Is Seidl's plan optimal for four electrons with a softened Coulomb repulsion?

On a continuous line, the unit cells from x = 0 to 12 have constant densities ρ = A 0.1, B 0.1, C 0.15, D 0.15, E 0.2, F 0.3, G 0.35, H 0.5, J 0.65, K 0.65, L 0.5, M 0.35. Pairs at distance d repel with w = 1/√(d² + 4). V is the least mean repulsion of any plan, a joint distribution of the 4 positions with density ρ.

Bounds on V are rounded outwards (lower ones down, upper ones up), and percentages come from the printed numbers. Numbers after “at least” are rounded down, and those after “within” up, as is the constant κ.

With ∫xρ = 30.65 and ∫x²ρ ≈ 266.433, the mean d² of a pair is at most (2/3)(266.433 − 939.423/4) ≈ 21.05, which would need a fixed centre of mass. As w is falling and convex in d², V ≥ 1.198.

The running totals of ρ are 0.1, 0.2, 0.35, 0.5, 0.7, 1, 1.35, 1.85, 2.5, 3.15, 3.65, 4. Seidl's plan puts particles where they reach t, t + 1, t + 2 and t + 3, for t uniform in (0, 1), moving linearly through
t | positions | repulsion, at the unrounded positions
0 | 0, 6, 8.23, 9.77 | 1.341
0.1 | 1, 6.29, 8.38, 9.92 | 1.399
0.15 | 1.5, 6.43, 8.46, 10 | 1.432
0.2 | 2, 6.57, 8.54, 10.1 | 1.464
0.35 | 3, 7, 8.77, 10.4 | 1.533
0.5 | 4, 7.3, 9, 10.7 | 1.603
0.65 | 4.75, 7.6, 9.23, 11 | 1.659
0.7 | 5, 7.7, 9.31, 11.14 | 1.672
0.85 | 5.5, 8, 9.54, 11.57 | 1.682
1 | 6, 8.23, 9.77, 12 | 1.691
Integrating over t gives V ≤ 1.57200. The plan would be optimal if w were convex in d, but w is concave below d ≈ 1.41. The tangent at d = 2.55 stays under w down to 0, and using it on that stretch makes w convex and gives V ≥ 1.55590. The two differ because neighbours come within 1.54.

A plan on cell centres becomes a continuous one, with the same distances, when all particles slide together across their cells. This one gives V ≤ 1.591:
probability | cells | d | repulsion, rounded
0.1 | AGJL | 6, 8, 10, 2, 4, 2 | 0.158 + 0.121 + 0.098 + 0.354 + 0.224 + 0.354 = 1.309
0.1 | BGJL | 5, 7, 9, 2, 4, 2 | 0.186 + 0.137 + 0.108 + 0.354 + 0.224 + 0.354 = 1.363
0.15 | CGKK | 4, 7, 7, 3, 3, 0 | 0.224 + 0.137 + 0.137 + 0.277 + 0.277 + 0.500 = 1.552
0.15 | DHJL | 4, 5, 7, 1, 3, 2 | 0.224 + 0.186 + 0.137 + 0.447 + 0.277 + 0.354 = 1.625
0.15 | EHKL | 3, 5, 6, 2, 3, 1 | 0.277 + 0.186 + 0.158 + 0.354 + 0.277 + 0.447 = 1.699
0.05 | EHKM | 3, 5, 7, 2, 4, 2 | 0.277 + 0.186 + 0.137 + 0.354 + 0.224 + 0.354 = 1.532
0.15 | FHKM | 2, 4, 6, 2, 4, 2 | 0.354 + 0.224 + 0.158 + 0.354 + 0.224 + 0.354 = 1.668
0.15 | FJJM | 3, 3, 6, 0, 3, 3 | 0.277 + 0.277 + 0.158 + 0.500 + 0.277 + 0.277 = 1.766

For a lower bound, take any plan and round each coordinate up or down at random, independently and without bias, to a mesh of spacing h. That adds a variance of h²/6 on average, so if w″ ≤ κ the repulsion rises by at most κh²/6 for each pair, or κh² in all. Here w″ peaks at d² = 6, and κ = 0.0253 suffices. Whatever the plan, each cell's weight goes equally to its ends, giving node occupations m. So for any potential u on the nodes, the rounded plan costs at least the mesh bound, Σmu + min(repulsion − Σu), minimized over all their configurations. For h = 1, with an optimal u rounded:
x = 0, 1, 2, 3, 4, 5, 6, 7, 8, 9, 10, 11, 12: m = 0.05, 0.1, 0.125, 0.15, 0.175, 0.25, 0.325, 0.425, 0.575, 0.65, 0.575, 0.425, 0.175; u = 0, 0.054, 0.126, 0.2, 0.298, 0.433, 0.567, 0.677, 0.748, 0.727, 0.672, 0.509, 0.358
Rounded down, Σmu is 2.2515 and the minimum is −0.6801, with particles at 5, 7, 9 and 11.

Finer meshes, with upper bounds from sliding plans across cells of side h (the best of which stands for V in gap/V), give
h | nodes | mesh bound | κh², rounded up | V ≥ | V ≤ | gap/V | time
1 | 13 | 1.571 | 0.026 | 1.545 | 1.591 | 2.9% | 0.02 s
1/2 | 25 | 1.5705 | 0.0064 | 1.5641 | 1.5775 | 0.85% | 0.03 s
1/4 | 49 | 1.57223 | 0.00159 | 1.57064 | 1.57283 | 0.14% | 0.3 s
1/8 | 97 | 1.57200 | 0.00040 | 1.57160 | 1.57224 | 0.041% | 3 s

The best of these bounds are 1.57160 ≤ V ≤ 1.57200, so Seidl's plan is within 0.026%, but not proved optimal. Changing the range in w = 1/√(d² + s), and taking the better of the mesh h = 1/8 and the bounds from Seidl's plan:
s | V ≥ | V ≤ | Seidl's plan | which is
0.25 | 2.0253 | 2.0254 | 2.0254 | optimal, as the tangent at d = 0.64 leaves w unchanged at all its distances
1 | 1.8909 | 1.8910 | 1.8910 | optimal, as the tangent at d = 1.28 leaves w unchanged at all its distances
9 | 1.3057 | 1.3061 | 1.3079 | too high by at least 0.13%
36 | 0.83495 | 0.83503 | 0.83928 | too high by at least 0.50%